The ground-state spin of Mn₁₆ as a closed ladder of 8 rungs with crossed diagonals

All 16 sites are Mn²⁺ (s = 5/2). H = Σ J Sᵢ·Sⱼ over 40 bonds (model values, cm⁻¹):
J = 3 on 1–9, 1–10, 1–16, 2–9, 2–10, 2–11, 3–10, 3–11, 3–12, 4–11, 4–12, 4–13, 5–12, 5–13, 5–14, 6–13, 6–14, 6–15, 7–14, 7–15, 7–16, 8–9, 8–15, 8–16
J = 1 on 1–2, 1–8, 2–3, 3–4, 4–5, 5–6, 6–7, 7–8, 9–10, 9–16, 10–11, 11–12, 12–13, 13–14, 14–15, 15–16
Without diagonalizing, which total spin from 0 to 40 has the least energy E(S)? M is the total Sᶻ.

Bounds are rounded outwards (lower ones down, upper ones up). Differences and the percentage come from the printed bounds.

Lieb–Mattis fails on the loop 1–2–9–1, with its 3 antiferromagnetic bonds. A best collinear state turns 9…16 down and frustrates 16 bonds, for an energy −550 + 2×100 = −350 and |M| = 0. A matrix-product state certifies E(0) ≤ −400.32. Any sector with a lower bound above that is out.

Split H − 9M into solvable pieces and their symmetry images, whose minima add up to a lower bound. S(A) sums the spins on the sites A, and a ⊗ b → c gives the sizes of two spins and of their sum. M′ is a piece's own M:
  0.75 S₁·S(10,16) is least at 5/2 ⊗ 5 → 5/2: 0.75×(−15) = −11.25 [16 images]
  0.5 S(1,2,9,10)² − 3M′ is least at spin 2: 0.5×6 − 3×2 = −3 [8 images]
  0.5 S(1,2)·S(9,10) − 1.5M′ is least at 5 ⊗ 5 → 2: 0.5×(−27) − 1.5×2 = −16.5 [8 images]
Bonds in several pieces get their full J: 2×1 + 2×0.5 = 3 on 1–9; 1 + 2×0.75 + 0.5 = 3 on 1–10 (and bonds equivalent by symmetry). The pieces' fields total 2×3 + 2×1.5 = 9 on every site. Subtract the squares' s(s+1) terms, 140. The sum is −16×11.25 − 8×3 − 8×16.5 − 140 = −476, so at M = S, E(S) ≥ −476 + 9S. That reaches −400.32 at S ≈ 8.41, and excludes S ≥ 9.

A moment bound minimizes ⟨H⟩ requiring only ⟨O†O⟩ ≥ 0 for spin polynomials O of a given degree (at degree 3, scalars and vectors on connected sites), and that S² acts as S(S+1) in the moments used. Optimality adds two facts about a sector's lowest state: ⟨[H, Sᵢ·Sⱼ×Sₖ]⟩ = 0, and ⟨[O, [H, O]]⟩ ≥ 0 for O = Σ c Sᵢ·Sⱼ. Certified bounds on E(S) (costs are for S = 0), with a dash where one wasn't run:
S | multiplets | degree 1 (9 moments, <0.1 s) ≥ | degree 2 (296, 0.3 s) ≥ | + optimality (296, 0.7 s) ≥ | + degree 3 (2302, 16 s) ≥ | trial ≤
0 | 1.7×10⁹ | −490.01 | −401.51 | −401.20 | −400.44 | −400.32
1 | 4.9×10⁹ | −488.88 | −400.37 | −400.06 | −399.27 | −399.08
2 | 7.9×10⁹ | −486.63 | −398.06 | – | – | –
3 | 1.0×10¹⁰ | −483.26 | −394.57 | – | – | –
4 | 1.2×10¹⁰ | −478.76 | −389.89 | – | – | –
5 | 1.4×10¹⁰ | −473.13 | −384.03 | – | – | –
6 | 1.4×10¹⁰ | −466.38 | −376.99 | – | – | –
7 | 1.4×10¹⁰ | −458.51 | −368.75 | – | – | –
8 | 1.4×10¹⁰ | −449.51 | −359.34 | – | – | –
The spins not listed are already excluded.

Degree 1 removes none; degree 2 removes S = 2 to 8; optimality removes S = 1. E(0) is enclosed to 0.12 cm⁻¹ (0.030% of 400.32). So the ground state has S = 0, as the collinear state suggests. The lowest level of another spin lies between −399.27 + 400.32 = 1.05 and −399.08 + 400.44 = 1.36 cm⁻¹ higher.

Uncertified, symmetrized ⟨Sᵢ·Sⱼ⟩ at S = 0 in the last relaxation (trial state in brackets), for one bond of each symmetry class: 5.86 (5.87) on 1–2, −6.81 (−6.81) on 1–9, −6.89 (−6.89) on 1–10.